Raising a lower bound a few operators at a time: 8 electrons in 6 orbitals of methyl hydroperoxide with its O2–O3 bond stretched to 3.55 Å

Methyl hydroperoxide (CH₄O₂, SMILES COO, with its heavy atoms numbered from the left), with its O2–O3 bond stretched from 1.43 to 3.55 Å. Bond lengths in Å: C–H6 1.09. We keep 8 electrons in 6 atom-centred combinations of RHF/def2-SVP orbitals, and freeze the other 18. They are 1 = p(O2→O3), 2 = p(O3→O2), 3 = sp(O2), 4 = sp(C→H6), 5 = s(H6), 6 = pz(O3).

Let a_p and b_p remove an up and a down electron from orbital p, and E_pq = a_p†a_q + b_p†b_q. Then H = Σ h_pq E_pq + ½ Σ (pq|rs) (E_pq E_rs − δ_qr E_ps) is defined by these rounded integrals, with h_pq = h_qp and (pq|rs) = (qp|rs) = (rs|pq). Any others are set to zero. That can drop small repulsion integrals, apart from their mean field, which we add to h. With that and the rounding, this H is only a model of the active space. Energies are in millihartree.
h11 = −2980, h22 = −2655, h33 = −3448, h44 = −2271, h55 = −1914, h66 = −2660, h12 = 39, h13 = −12, h14 = 95, h15 = 11, h23 = −2, h24 = 1, h25 = −2, h34 = 12, h35 = −23, h45 = −419
(11|11) = 777, (11|22) = 160, (11|33) = 737, (11|44) = 334, (11|55) = 253, (11|66) = 151, (22|22) = 748, (22|33) = 158, (22|44) = 126, (22|55) = 103, (22|66) = 689, (33|33) = 879, (33|44) = 293, (33|55) = 229, (33|66) = 150, (44|44) = 802, (44|55) = 498, (44|66) = 119, (55|55) = 805, (55|66) = 99, (66|66) = 782
(13|13) = 122, (14|14) = 3, (26|26) = 38, (34|34) = 2, (45|45) = 17
(11|12) = −13, (11|13) = 2, (11|14) = 6, (11|15) = −4, (11|24) = −5, (11|34) = 2, (11|35) = 7, (11|45) = −3, (22|12) = −8, (22|13) = 14, (22|15) = 2, (22|25) = −2, (22|45) = −2, (33|12) = −13, (33|13) = −3, (33|14) = 11, (33|15) = −3, (33|24) = −4, (33|34) = 7, (33|35) = 8, (33|45) = −2, (44|12) = −2, (44|13) = −9, (44|14) = 9, (44|15) = −2, (44|24) = 9, (44|34) = −12, (44|35) = −7, (44|45) = 6, (55|13) = −17, (55|24) = 6, (55|25) = −5, (55|34) = −8, (55|35) = −14, (55|45) = 33, (66|12) = −8, (66|13) = 13, (66|25) = −2, (66|45) = −2
(13|15) = 5, (13|23) = −3, (13|34) = 7, (13|45) = −3

E₀ is the lowest energy of this finite-basis H for 8 electrons with total spin 0. ⟨H⟩ is linear in the moments γ_pq = ⟨E_pq⟩ and Γ(pq|rs) = ⟨E_pq E_rs⟩ − δ_qr γ_ps, the spin-free one- and two-electron reduced density matrices (RDMs). As H is real, we can take the state to be real, with γ_pq = γ_qp and Γ(pq|rs) = Γ(rs|pq) = Γ(qp|sr). Minimizing ⟨H⟩ over all values of the moments that meet a chosen set of necessary conditions is a semidefinite program, and gives a lower bound (the variational 2-RDM method, or bootstrap).

Our operators are the excitations E_pq, the triplet excitations M_pq = √6 b_p†a_q, the singlet pairs S_pq = b_q a_p + b_p a_q, the triplet pairs T_pq = √6 a_q a_p, the hole pairs S† and T†, and c_p = √2 a_p and c†. The square roots only clear fractions. Averaging a state over all directions of its spin leaves γ and Γ unchanged, so we always do so, for trial states too. Then γ and Γ determine the averages of our operators' products. Normal ordering gives
⟨E_pq†E_rs⟩ = δ_pr γ_qs + Γ(qp|rs)
⟨S_pq†S_rs⟩ = Γ(pr|qs) + Γ(ps|qr)

The N-representability conditions that we impose are:
- Sum rules, two for the number of electrons and one for the total spin: Σ γ_pp = 8, Σ_r Γ(pq|rr) = 7γ_pq and Σ_r Γ(pr|rq) = −2γ_pq.
- Box bounds: 0 ≤ γ_pp ≤ 2, 0 ≤ Γ(pp|qq) ≤ 4, and any other γ is within ±1 and Γ within ±2.
- ⟨A†A⟩ ≥ 0 for each single operator A above.
- The square O†O has ⟨O†O⟩ ≥ 0 for every real combination O of the operators in a chosen basis, so that their moment matrix ⟨A†B⟩ is positive semidefinite. It has a block for each type of operator, and the constant 1 counts as type E. Complete blocks give the P (S, T), Q (S†, T†) and G (E, M) conditions.

This H is small enough to diagonalize, so we do that first. To make a trial state, we take the main kets of the exact lowest state, and optimize and round their amplitudes. This trial state, which we don't normalize, gives an upper bound. In its kets, pq creates the singlet pair a_p†b_q† + a_q†b_p†, and pp creates a_p†b_p†.
ψ = 50|12 33 45 66⟩ + 49|12 33 44 66⟩ + 37|12 33 55 66⟩ + 10|11 24 33 66⟩ + 10|11 25 33 66⟩ + 7|25 33 44 66⟩ − 5|24 33 55 66⟩ + 3|11 33 45 66⟩ − 3|14 25 33 66⟩ + 2|11 33 44 66⟩ + 2|11 33 55 66⟩ + 2|22 33 44 66⟩ − |12 34 55 66⟩ + |12 35 44 66⟩ + |22 33 45 66⟩
Its energy is U ≈ −14212.013, and its correlation energy, counted from the determinant of its most occupied natural orbitals, is 279. The orbitals hold 1.01, 1.00, 2.00, 1.10, 0.88 and 2.00 electrons, each rounded separately. By the gap we mean U minus the lower bound, and by a gain or loss a rise or fall of the lower bound. We also solve with complete blocks beforehand, and use that bound and E₀ to judge our progress and decide when to stop.

We start from 87 operators, and add 6 by a quick search that, after each solve, takes the candidate with the highest estimated gain per operator. That gives this basis:
Complete blocks: M, S†, T, T†
Block E: E11, E22, E54, E55
Block S: S45, S55
The bound is then −14220.03.

At each step we look for single operators or small groups that would rule out the current minimizer, and shortlist them, mainly by cheap estimates that use ψ. We try each candidate by solving again, and keep the one that raises the bound most per operator. Those that we show or work through are picked afterwards: the winner, and a sample that favours large gains and violations. Choices are made before rounding, and ties or very near ties are broken arbitrarily. Gains, losses and computed bounds follow from the rounded gaps, so a very small gain or loss shows as zero. Moments, matrix entries, weights and other diagnostics are each rounded from unrounded values, so they can disagree in the last digits, or show as zero when small. Numbers are computed in floating point unless they are called proved. Proved bounds are rounded outwards, and the windows between them come from the printed numbers, as do percentages. By the minimizer we mean the optimal moments, taken near their analytic centre if they aren't unique.

The dual solution is a certificate: it writes ⟨H⟩ as the bound plus nonnegative terms, such as weighted squares. A term's slack is its value in ψ, so the slacks add up to the gap and show where the bound, or ψ, falls short. In a tight certificate, an operator's square can therefore have a large weight only if the operator nearly annihilates ψ. A certificate's split into squares isn't unique, so squares that we quote in different places can come from different splits. If a square averages to −v at the minimizer, forcing it up to zero should raise the bound by about kv²/2, where k is its stiffness. A new operator often gains more than that, since it allows other squares too. One extra solve gives the stiffness of every square: 1/k = gᵀ(∇²Φ)⁻¹g, where g is the gradient of that average with respect to the independent moments, and Φ = −μ Σ log det is the interior-point solver's barrier, summed over the blocks and scalar inequalities, at the central path's point with μ = gap/200.

Step 1. The gap is 8.02. We try 29 candidates, and show 9.
Slack in each block or other part of the certificate, leaving out any that rounds to zero: E 1.8, M 2.8, S 0.3, S† 2.2, T† 0.9.
Terms with most slack, taking at most one from each block: the square of M25 − 0.96 M24 − 0.37 M21 + 0.21 M32 + … with weight 34 has 1.9; the square of E55 − 0.64 E54 − 0.63 E11 + 0.31 E22 with weight 30 has 1.8; the square of S45† + 0.9 S11† − 0.89 S34† + 0.76 S15† + … with weight 33 has 1.1.
The off-diagonal moments that lower the minimizer's energy most, relative to ψ, are γ14 = −0.195 (−0.173 in ψ; coefficient 190 in ⟨H⟩, counting every term with this moment), Γ(13|31) = −1.030 (−1.014 in ψ; coefficient 122 in ⟨H⟩) and Γ(12|33) = 0.21 (0.15 in ψ; coefficient −26 in ⟨H⟩).
add | lowest eigenvector of the enlarged matrix | eigenvalue −v | eigenvector's square in ψ | k | kv²/2 | gain
E35 | 0.7 E35 + 0.5 E55 − 0.4 E11 − 0.3 E54 + … | −0.0027 | 0.017 | 2800 | 0.01 | 0.02
E44, E45, E66 | 0.6 E44 + 0.5 E11 − 0.3 E66 + 0.3 E54 + … | −0.076 | 0.0059 | 870 | 2.5 | 3.34
E44, E66 | 0.5 E44 + 0.5 E11 − 0.4 E66 − 0.4 E22 + … | −0.057 | 0.015 | 1200 | 1.9 | 2.33
E51 | 0.7 E55 − 0.5 E11 − 0.5 E54 − 0.1 E51 + … | −0.010 | 0.023 | 7000 | 0.35 | 0.47
E66 | 0.6 E11 − 0.6 E55 + 0.4 E54 − 0.2 E66 + … | −0.019 | 0.030 | 2000 | 0.36 | 0.34
S11, S15, S44 | 0.7 S45 − 0.5 S44 − 0.3 S55 − 0.3 S11 + … | −0.040 | 0.0037 | 220 | 0.18 | 0.54
S14 | 0.8 S55 − 0.6 S45 − 0.09 S14 | −0.0051 | 0.0015 | 11000 | 0.14 | 0.26
S24 | 0.8 S55 − 0.6 S45 − 0.05 S24 | −0.0018 | 0.0052 | 27000 | 0.04 | 0.10
S44 | 0.7 S45 − 0.5 S44 − 0.4 S55 | −0.020 | 0.0034 | 750 | 0.15 | 0.42
We keep E44 and E66. To see why E44 and E66 go together, note that E44|12 33 45 66⟩ = 0.5 E66|12 33 45 66⟩. So this ket of ψ is annihilated by E44 − 0.5 E66. Its square averages to 0.42 in ψ, against 1.6 for E44 alone. The new certificate has E66 in the square of E44 − 0.87 E22 − 0.7 E66 + 0.57 E55 + …, with weight 47.

Step 2. The gap is 5.69. We try 27 candidates, and show 7.
Slack by part: E 0.8, M 1.9, S 0.4, S† 1.4, T† 1.2.
Off the diagonal, the energy is lowered most by γ14 = −0.192 (−0.173 in ψ; coefficient 190 in ⟨H⟩), Γ(12|33) = 0.26 (0.15 in ψ; coefficient −26 in ⟨H⟩), Γ(12|66) = 0.27 (0.15 in ψ; coefficient −16 in ⟨H⟩) and Γ(13|55) = 0.031 (−0.002 in ψ; coefficient −34 in ⟨H⟩).
The minimizer has Γ(55|66) = 1.783 (1.764 in ψ) and Γ(44|44) = 0.491 (0.524 in ψ). For A = E44, B = E55, C = E66 and D = E14,
⟨A†A⟩ = γ44 + Γ(44|44) = 1.585
⟨A†B⟩ = Γ(44|55) = 0.5913, ⟨B†B⟩ = γ55 + Γ(55|55) = 1.185
⟨A†C⟩ = Γ(44|66) = 2.1879, ⟨B†C⟩ = Γ(55|66) = 1.7828, ⟨C†C⟩ = γ66 + Γ(66|66) = 4.000
⟨A†D⟩ = Γ(14|44) = −0.096, ⟨B†D⟩ = Γ(14|55) = −0.158, ⟨C†D⟩ = Γ(14|66) = −0.383, ⟨D†D⟩ = γ44 + Γ(14|41) = 0.66
So O = A + B − C − 0.2D has ⟨O†O⟩ = −0.014, against 0.0090 in ψ.
Adding E14 would give the enlarged matrix the lowest eigenvalue −0.014, whose eigenvector's square has stiffness 1100, which suggests a gain of 0.11. It gains 1.01.
Other candidates:
add | eigenvector | −v | in ψ | k | kv²/2 | gain
E24 | 0.8 E22 − 0.5 E44 − 0.2 E55 − 0.06 E24 + … | −0.0017 | 0.010 | 430 | <0.01 | 0.14
E31 | 0.7 E31 − 0.5 E22 + 0.4 E44 + 0.1 E54 + … | −0.0012 | 0.0059 | 1600 | <0.01 | 0.03
E34 | 0.8 E34 − 0.5 E22 + 0.3 E44 + 0.2 E11 + … | −0.0032 | 0.0032 | 850 | <0.01 | 0.02
E45 | 0.6 E44 − 0.6 E22 − 0.5 E45 + 0.3 E11 + … | −0.036 | 0.0038 | 240 | 0.16 | 1.01
S11, S14, S44 | 0.6 S45 − 0.5 S11 − 0.5 S44 − 0.3 S55 + … | −0.044 | 0.0026 | 170 | 0.16 | 1.77
S44 | 0.8 S45 − 0.6 S44 − 0.3 S55 | −0.028 | 0.0030 | 3200 | 1.3 | 1.57
We keep S44, which takes a singlet pair from sp(C→H6). The operator S44 − 1.1 S45 takes an electron from the antibonding combination of sp(C→H6) and s(H6), φ4 − 1.1φ5 (where φ_p is orbital p), which holds only 0.03 electrons. So its square averages to only 0.040 in ψ, against 1.0 for S44 alone. The new certificate has S44 in the square of S45 − 0.91 S55 − 0.37 S44, with weight 112.

Step 3. The gap is 4.12. We try 30 candidates, and show 6.
Slack by part: E 0.46, M 1.18, S 0.09, S† 1.49, T† 0.90.
Off the diagonal, the energy is lowered most by γ14 = −0.191 (−0.173 in ψ; coefficient 190 in ⟨H⟩), Γ(12|33) = 0.26 (0.15 in ψ; coefficient −26 in ⟨H⟩), Γ(12|66) = 0.26 (0.15 in ψ; coefficient −16 in ⟨H⟩) and Γ(13|55) = 0.031 (−0.002 in ψ; coefficient −34 in ⟨H⟩).
The minimizer has Γ(15|15) = −0.019 (−0.011 in ψ; coefficient 0 in ⟨H⟩), Γ(14|15) = 0.008 (−0.002 in ψ; coefficient 0 in ⟨H⟩), Γ(55|55) = 0.294 (0.298 in ψ), Γ(11|11) = 0.059, Γ(44|55) = 0.586, Γ(45|54) = 0.556 and Γ(45|55) = 0.4088. For O = S55 − 0.7 S45 + 0.4 S11,
⟨O†O⟩ = 2Γ(55|55) + 0.49[Γ(44|55) + Γ(45|54)] + 0.32Γ(11|11) − 2.8Γ(45|55) + 1.6Γ(15|15) − 1.12Γ(14|15) = 0.5880 + 0.5596 + 0.0189 − 1.1446 − 0.0304 − 0.0090 = −0.0175, against 0.0049 in ψ.
Adding S11 would give eigenvalue −0.011 and stiffness 400, so we expect 0.02. It gains 0.05.
Other candidates:
add | eigenvector | −v | in ψ | k | kv²/2 | gain
E41, E51 | 0.7 E51 + 0.7 E41 + 0.2 E44 − 0.1 E22 + … | −0.011 | 0.012 | 2200 | 0.13 | 0.16
E45 | 0.6 E44 − 0.5 E22 − 0.4 E45 + 0.4 E11 + … | −0.023 | 0.0027 | 560 | 0.15 | 0.45
S11, S14 | 0.6 S11 − 0.6 S45 + 0.4 S44 + 0.3 S55 + … | −0.024 | 0.0023 | 110 | 0.03 | 0.20
S12 | 0.7 S45 − 0.6 S55 − 0.3 S44 + 0.03 S12 | −0.0014 | 0.0018 | 23000 | 0.02 | 0.06
S14 | 0.8 S55 − 0.5 S44 − 0.1 S14 − 0.1 S45 | −0.0026 | 0.0012 | 16000 | 0.05 | 0.08
We keep E45, which moves an electron from s(H6) to sp(C→H6). The operator E45 − 0.9 E44 takes an electron from the antibonding combination of s(H6) and sp(C→H6), φ5 − 0.9φ4, which holds only 0.03 electrons. So its square averages to only 0.052 in ψ, against 1.4 for E45 alone. The new certificate has E45 in the square of E44 − 0.79 E66 − 0.76 E22 − 0.14 E45 + …, with weight 47.

Step 4. The gap is 3.67. We try 29 candidates, and show 9.
Terms with most slack: the square of S11† + 0.63 S55† + 0.49 S22† − 0.35 S44† + … with weight 56 has 0.6; the square of T12† − 0.67 T34† − 0.5 T45† − 0.32 T23† + … with weight 44 has 0.5; the square of M21 + 0.8 M24 − 0.7 M25 − 0.54 M55 + … with weight 11 has 0.43.
The minimizer has Γ(11|35) = 0.045 (0.021 in ψ; coefficient 14 in ⟨H⟩). For A = E35, B = E11 and C = E22,
⟨A†A⟩ = γ55 + Γ(35|53) = 0.0022
⟨A†B⟩ = Γ(11|35) = 0.0453, ⟨B†B⟩ = γ11 + Γ(11|11) = 1.085
⟨A†C⟩ = Γ(22|35) = 0.0284, ⟨B†C⟩ = Γ(11|22) = 1.020, ⟨C†C⟩ = γ22 + Γ(22|22) = 1.011
So O = A − 0.27B + 0.24C has ⟨O†O⟩ = −0.0035, against 0.0031 in ψ.
Adding E35 would give eigenvalue −0.0052 and stiffness 1100, so we expect 0.01. It gains 0.02.
Other candidates:
add | eigenvector | −v | in ψ | k | kv²/2 | gain
E12 | 0.7 E44 + 0.4 E11 − 0.4 E22 − 0.04 E12 + … | −0.0026 | 0.0014 | 17000 | 0.06 | 0.21
E15 | 0.6 E55 − 0.6 E22 + 0.4 E44 − 0.1 E15 + … | −0.0022 | 0.0024 | 20000 | 0.05 | 0.19
E31 | 0.7 E31 + 0.4 E44 − 0.4 E55 − 0.4 E45 + … | −0.0045 | 0.0010 | 7600 | 0.08 | 0.19
E32 | 0.5 E32 + 0.5 E55 − 0.5 E22 − 0.3 E66 + … | −0.00083 | 0.0019 | 26000 | 0.01 | 0.05
E53 | 0.7 E55 − 0.5 E22 − 0.3 E66 − 0.023 E53 + … | −0.00050 | 0.0022 | 13000 | <0.01 | 0.03
S11, S14 | 0.6 S11 − 0.6 S45 + 0.4 S44 + 0.3 S55 + … | −0.028 | 0.0023 | 130 | 0.05 | 0.26
S14 | 0.8 S55 − 0.6 S44 − 0.2 S14 − 0.04 S45 | −0.0032 | 0.0013 | 15000 | 0.08 | 0.10
S34 | 0.7 S55 − 0.7 S45 + 0.2 S44 − 0.03 S34 | −0.00079 | 0.0012 | 160000 | 0.05 | 0.10
We keep E12, which moves an electron from p(O3→O2) to p(O2→O3).

Step 5. The gap is 3.46. We try 27 candidates, and show 10.
The minimizer has Γ(11|14) = −0.131 (−0.112 in ψ; coefficient 12 in ⟨H⟩) and Γ(14|15) = 0.009 (−0.002 in ψ; coefficient 0 in ⟨H⟩). For A = S11, B = S44, C = S45 and D = S14,
⟨A†A⟩ = 2Γ(11|11) = 0.118
⟨A†B⟩ = 2Γ(14|14) = 0.013, ⟨B†B⟩ = 2Γ(44|44) = 1.022
⟨A†C⟩ = 2Γ(14|15) = 0.019, ⟨B†C⟩ = 2Γ(44|45) = 1.070, ⟨C†C⟩ = Γ(44|55) + Γ(45|54) = 1.140
⟨A†D⟩ = 2Γ(11|14) = −0.261, ⟨B†D⟩ = 2Γ(14|44) = −0.210, ⟨C†D⟩ = Γ(14|45) + Γ(15|44) = −0.109, ⟨D†D⟩ = Γ(11|44) + Γ(14|41) = 0.64
So O = A + 0.9B − 0.8C + 0.5D has ⟨O†O⟩ = −0.075, against 0.0068 in ψ.
Adding S11 and S14 would give eigenvalue −0.032 and stiffness 130, so we expect 0.07. They gain 0.28, and separately they gain 0.08 and 0.09.
Other candidates:
add | eigenvector | −v | in ψ | k | kv²/2 | gain
E21 | 0.6 E22 − 0.6 E55 − 0.3 E11 − 0.04 E21 + … | −0.0027 | 0.0017 | 2500 | 0.01 | 0.20
E25 | 0.6 E22 − 0.5 E55 − 0.4 E44 − 0.06 E25 + … | −0.0020 | 0.0026 | 12000 | 0.02 | 0.20
E31 | 0.7 E31 + 0.4 E44 − 0.4 E55 − 0.4 E45 + … | −0.0045 | 0.0011 | 6700 | 0.07 | 0.19
E42 | 0.7 E55 − 0.5 E22 + 0.4 E45 + 0.04 E42 + … | −0.00067 | 0.0020 | 1300 | <0.01 | 0.01
E43 | 0.6 E55 − 0.5 E22 − 0.4 E66 + 0.018 E43 + … | −0.00029 | 0.00084 | 54000 | <0.01 | 0.03
S11 | 0.8 S55 − 0.5 S45 + 0.3 S11 − 0.03 S44 | −0.014 | 0.0027 | 400 | 0.04 | 0.08
S14 | 0.8 S55 − 0.6 S44 − 0.2 S14 + 0.04 S45 | −0.0030 | 0.0013 | 14000 | 0.06 | 0.09
S25 | 0.7 S55 − 0.7 S45 + 0.2 S44 − 0.05 S25 | −0.0016 | 0.0023 | 34000 | 0.04 | 0.10
S34 | 0.7 S55 − 0.7 S45 + 0.2 S44 − 0.03 S34 | −0.00079 | 0.0012 | 160000 | 0.05 | 0.10
We keep E21, which moves an electron from p(O2→O3) to p(O3→O2).

Step 6. The gap is 3.26. We try 27 candidates, and show 7.
(a) The minimizer has Γ(13|44) = −0.013 (−0.002 in ψ; coefficient −18 in ⟨H⟩) and Γ(13|55) = 0.032 (−0.002 in ψ; coefficient −34 in ⟨H⟩). For A = E31, B = E44, C = E45 and D = E55,
⟨A†A⟩ = γ11 + Γ(13|31) = 0.0017
⟨A†B⟩ = Γ(13|44) = −0.0126, ⟨B†B⟩ = γ44 + Γ(44|44) = 1.608
⟨A†C⟩ = Γ(13|45) = −0.0083, ⟨B†C⟩ = γ45 + Γ(44|45) = 1.490, ⟨C†C⟩ = γ55 + Γ(45|54) = 1.440
⟨A†D⟩ = Γ(13|55) = 0.0323, ⟨B†D⟩ = Γ(44|55) = 0.585, ⟨C†D⟩ = Γ(45|55) = 0.410, ⟨D†D⟩ = γ55 + Γ(55|55) = 1.18
So O = A + 0.2B − 0.18C − 0.06D has ⟨O†O⟩ = −0.0015, against 0.0024 in ψ.
Adding E31 would give eigenvalue −0.0048 and stiffness 11000, so we expect 0.13. It gains 0.22.
(b) The minimizer has Γ(55|55) = 0.2960 (0.2980 in ψ) and Γ(15|25) = 0.020 (0.000 in ψ; coefficient 0 in ⟨H⟩). For A = S55, B = S45 and C = S12,
⟨A†A⟩ = 2Γ(55|55) = 0.5921
⟨A†B⟩ = 2Γ(45|55) = 0.8201, ⟨B†B⟩ = Γ(44|55) + Γ(45|54) = 1.1394
⟨A†C⟩ = 2Γ(15|25) = 0.040, ⟨B†C⟩ = Γ(14|25) + Γ(15|24) = −0.050, ⟨C†C⟩ = Γ(11|22) + Γ(12|21) = 1.94
So O = A − 0.72B − 0.04C has ⟨O†O⟩ = −0.0012, against 0.0077 in ψ.
Adding S12 would give eigenvalue −0.0025 and stiffness 13000, so we expect 0.04. It gains 0.10.
Gains from other candidates: E42 → 0.02; S11 → 0.09; S11 and S14 → 0.29; S34 → 0.10; S35 → 0.12.
We keep E31, which moves an electron from p(O2→O3) to sp(O2). Since E31 puts an electron into the nearly full sp(O2), it nearly annihilates ψ, and its square averages to only 0.0002 there. The new certificate has E31 in the square of E44 + 0.95 E31 − 0.51 E45 − 0.14 E55 + …, with weight 35, and its cross terms with E31 supply −9.3 of the coefficient −34 of Γ(13|55) in ⟨H⟩.

Step 7. The gap is 3.04. We try 27 candidates, and show 6.
add | eigenvector | −v | in ψ | k | kv²/2 | gain
1 | 0.5 E22 + 0.4 E66 − 0.3 E55 − 0.6 + … | −0.00021 | 0.00050 | 420000 | 0.01 | 0.07
E25 | 0.6 E22 − 0.5 E44 − 0.4 E11 − 0.05 E25 + … | −0.0013 | 0.0021 | 39000 | 0.03 | 0.15
S11 | 0.8 S55 − 0.5 S45 + 0.3 S11 − 0.04 S44 | −0.015 | 0.0034 | 350 | 0.04 | 0.08
S11, S12, S14 | 0.7 S11 − 0.5 S45 + 0.3 S55 + 0.3 S44 + … | −0.043 | 0.0014 | 120 | 0.11 | 0.46
S11, S14 | 0.6 S11 − 0.5 S45 + 0.3 S44 + 0.3 S55 + … | −0.036 | 0.0027 | 120 | 0.08 | 0.29
S25 | 0.7 S55 − 0.7 S45 + 0.2 S44 − 0.06 S25 | −0.0021 | 0.0029 | 25000 | 0.06 | 0.12
We keep E25, which moves an electron from s(H6) to p(O3→O2). The new certificate has E25 in the square of E44 − 0.95 E22 + 0.71 E11 + 0.06 E25 + …, with weight 50.

Step 8. The gap is 2.887. We try 28 candidates, and show 13.
Slack by part: E 0.26, M 0.82, S 0.13, S† 1.16, T† 0.52.
(a) The minimizer has Γ(11|35) = 0.044 (0.021 in ψ; coefficient 14 in ⟨H⟩). For A = E35, B = E11 and C = E22,
⟨A†A⟩ = γ55 + Γ(35|53) = 0.0019
⟨A†B⟩ = Γ(11|35) = 0.0444, ⟨B†B⟩ = γ11 + Γ(11|11) = 1.072
⟨A†C⟩ = Γ(22|35) = 0.0270, ⟨B†C⟩ = Γ(11|22) = 1.016, ⟨C†C⟩ = γ22 + Γ(22|22) = 1.009
So O = A − 0.3B + 0.3C has ⟨O†O⟩ = −0.0041, against 0.0039 in ψ.
Adding E35 would give eigenvalue −0.0081 and stiffness 860, so we expect 0.028. It gains 0.069.
(b) The minimizer has Γ(11|14) = −0.130 (−0.112 in ψ; coefficient 12 in ⟨H⟩). For A = S11, B = S14, C = S55 and D = S12,
⟨A†A⟩ = 2Γ(11|11) = 0.1064
⟨A†B⟩ = 2Γ(11|14) = −0.2603, ⟨B†B⟩ = Γ(11|44) + Γ(14|41) = 0.651
⟨A†C⟩ = 2Γ(15|15) = −0.043, ⟨B†C⟩ = 2Γ(15|45) = −0.035, ⟨C†C⟩ = 2Γ(55|55) = 0.59
⟨A†D⟩ = 2Γ(11|12) = 0.114, ⟨B†D⟩ = Γ(11|24) + Γ(12|41) = −0.03, ⟨C†D⟩ = 2Γ(15|25) = 0.05, ⟨D†D⟩ = Γ(11|22) + Γ(12|21) = 1.94
So O = A + 0.4B + 0.1C − 0.05D has ⟨O†O⟩ = −0.0090, against 0.0021 in ψ.
Adding S11, S12 and S14 would give eigenvalue −0.045 and stiffness 110, so we expect 0.11. They gain 0.472, and separately they gain 0.093, 0.105 and 0.069.
Gains from other candidates: E14 → 0.062; E24 → 0.036; E34 → 0.050; S11 → 0.093; S11, S12 and S15 → 0.203; S11 and S14 → 0.307; S12 → 0.105; S14 → 0.069; S24 → 0.069; S25 → 0.106; S35 → 0.104.
We keep S11, S12 and S14.

Step 9. The gap is 2.415. We try 24 candidates.
Terms with most slack: the square of S33† + 0.97 S34† − 0.48 S44† + 0.3 S11† + … with weight 91 has 0.45; the square of T12† − 0.44 T45† − 0.42 T23† − 0.12 T25† + … with weight 82 has 0.27.
As a check, we then solve for each operator not yet in block E, with these gains: the constant → 0.079; E13 → 0.036; E14 → 0.034; E15 → 0.045; E16 → 0.000; E23 → 0.002; E24 → 0.005; E26 → 0.000; E32 → 0.010; E33 → 0.079; E34 → 0.081; E35 → 0.110; E36 → 0.000; E41 → 0.010; E42 → 0.016; E43 → 0.070; E46 → 0.000; E51 → 0.014; E52 → 0.017; E53 → 0.081; E56 → 0.000; E61 → 0.000; E62 → 0.000; E63 → 0.000; E64 → 0.000; E65 → 0.000.
And for each not yet in block S: S13 → 0.006; S15 → 0.036; S16 → 0.000; S22 → 0.000; S23 → 0.001; S24 → 0.012; S25 → 0.019; S26 → 0.000; S33 → 0.005; S34 → 0.156; S35 → 0.182; S36 → 0.000; S46 → 0.000; S56 → 0.000; S66 → 0.000.
The best of these is also the best of our candidates. We keep S35, which takes a singlet pair from sp(O2) and s(H6). The new certificate has S35 in the square of S55 − 0.44 S45 − 0.34 S11 − 0.05 S35 + …, with weight 82, and its cross terms with S35 supply −15 of the coefficient −28 of Γ(35|55) in ⟨H⟩.

Step 10. The gap is 2.233. We try 27 candidates, and show 9.
Off the diagonal, the energy is lowered most by γ14 = −0.184 (−0.173 in ψ; coefficient 190 in ⟨H⟩), Γ(12|33) = 0.22 (0.15 in ψ; coefficient −26 in ⟨H⟩), Γ(12|66) = 0.22 (0.15 in ψ; coefficient −16 in ⟨H⟩) and Γ(13|55) = 0.024 (−0.002 in ψ; coefficient −34 in ⟨H⟩).
add | eigenvector | −v | in ψ | k | kv²/2 | gain
E13 | 0.6 E55 − 0.5 E31 + 0.4 E45 − 0.03 E13 + … | −0.00064 | 0.0015 | 26000 | 0.005 | 0.023
E14 | 0.5 E22 − 0.5 E44 − 0.5 E55 + 0.05 E14 + … | −0.00024 | 0.0014 | 110000 | 0.003 | 0.023
E15 | 0.6 E55 − 0.6 E22 + 0.4 E44 − 0.08 E15 + … | −0.00047 | 0.0017 | 43000 | 0.005 | 0.042
E34 | 0.7 E34 − 0.5 E22 + 0.3 E11 + 0.2 E44 + … | −0.0065 | 0.0010 | 1200 | 0.025 | 0.059
E35 | 0.7 E35 + 0.5 E22 − 0.3 E11 − 0.2 E55 + … | −0.0086 | 0.0014 | 840 | 0.031 | 0.073
E41 | 0.7 E31 − 0.5 E55 + 0.3 E22 − 0.04 E41 + … | −0.00032 | 0.0010 | 54000 | 0.003 | 0.013
E51 | 0.8 E31 − 0.5 E55 + 0.2 E22 + 0.04 E51 + … | −0.00040 | 0.00090 | 66000 | 0.005 | 0.016
E53 | 0.5 E22 − 0.5 E55 − 0.4 E44 + 0.02 E53 + … | −0.00044 | 0.0014 | 110000 | 0.011 | 0.057
S25 | 0.8 S55 − 0.6 S45 + 0.06 S44 − 0.03 S25 + … | −0.00033 | 0.00085 | 120000 | 0.007 | 0.019
We keep E35, which moves an electron from s(H6) to sp(O2). Since E35 puts an electron into the nearly full sp(O2), it nearly annihilates ψ, and its square averages to only 0.0006 there. The new certificate has E35 in the square of E31 + 0.74 E35 − 0.48 E55 − 0.38 E45 + …, with weight 41.

With 13 operators added, the bound is −14214.173 and the gap is 2.160. We stop here, because little is left to gain in this way.

To judge what completing one block would gain, we can add up kv²/2 over the negative eigenvectors that it would have at the last minimizer:
block | lowest eigenvalue | Σ kv²/2 | gain
E | −0.0036 | 0.046 | 0.593
S | −0.0016 | 0.005 | 0.060
Completing every block, which gives all of P, Q and G, would leave a gap of 1.545. Adding the T1 and T2 conditions as well, ⟨O†O + OO†⟩ ≥ 0 for every cubic O, would leave 1.221.

Call an orbital full if it holds over 1.5 electrons in ψ, empty if under 0.5, and otherwise half-full. This is what the bound loses when a whole class of operators is taken out of the basis, leaving aside the constant and any linear operators:
block | takes electrons from | puts them into | operators | loss
E | half-full | half-full | 9 | 9.87
E | half-full | full | 2 | 0.300
E | full | full | 1 | 2.66
M | half-full | half-full | 16 | 4.59
M | full | half-full | 8 | 0.039
M | half-full | full | 8 | 0.163
M | full | full | 4 | 0.008
S | half-full, half-full | – | 6 | 3.61
S | full, half-full | – | 1 | 0.145
S† | – | half-full, half-full | 10 | 43.7
S† | – | full, half-full | 8 | 0.84
S† | – | full, full | 3 | 25.89
T | half-full, half-full | – | 6 | 0.000
T | full, half-full | – | 8 | 0.000
T | full, full | – | 1 | 0.000
T† | – | half-full, half-full | 6 | 1.11
T† | – | full, half-full | 8 | 0.814
T† | – | full, full | 1 | 0.009

The sum-of-squares certificate for the conditions that we chose, rounded to rational numbers and verified in exact arithmetic, proves E₀ ≥ −14214.173. These are some of its main squares:
weight | operator | slack
119 | S34† − 0.34 S45† − 0.27 S55† − 0.16 S44† + … | 0.18
107 | S55† + 0.69 S45† − 0.37 S44† + 0.23 S35† + … | 0.19
98 | S55 − 0.69 S45 − 0.2 S11 − 0.16 S14 + … | 0.08
59 | E44 − 0.8 E22 + 0.68 E11 − 0.67 E66 + … | 0.18
43 | S44 − 0.91 S45 + 0.46 S11 + 0.33 S14 + … | 0.03
32 | M55 − 0.91 M54 + 0.86 M45 + 0.51 M35 + … | 0.16
The operator S45† + 0.9 S55† puts an electron into the bonding combination of sp(C→H6) and s(H6), φ4 + 0.9φ5, which already holds 1.96 electrons. So its square averages to only 0.041 in ψ, against 1.2 for S45† alone.

With the trial state, we have proved −14214.173 ≤ E₀ ≤ −14212.012, a window of 2.161, or 0.77% of ψ's correlation energy. Our earlier diagonalization gave E₀ ≈ −14213.233, so the lower bound is off by 0.940 and the upper by 1.221.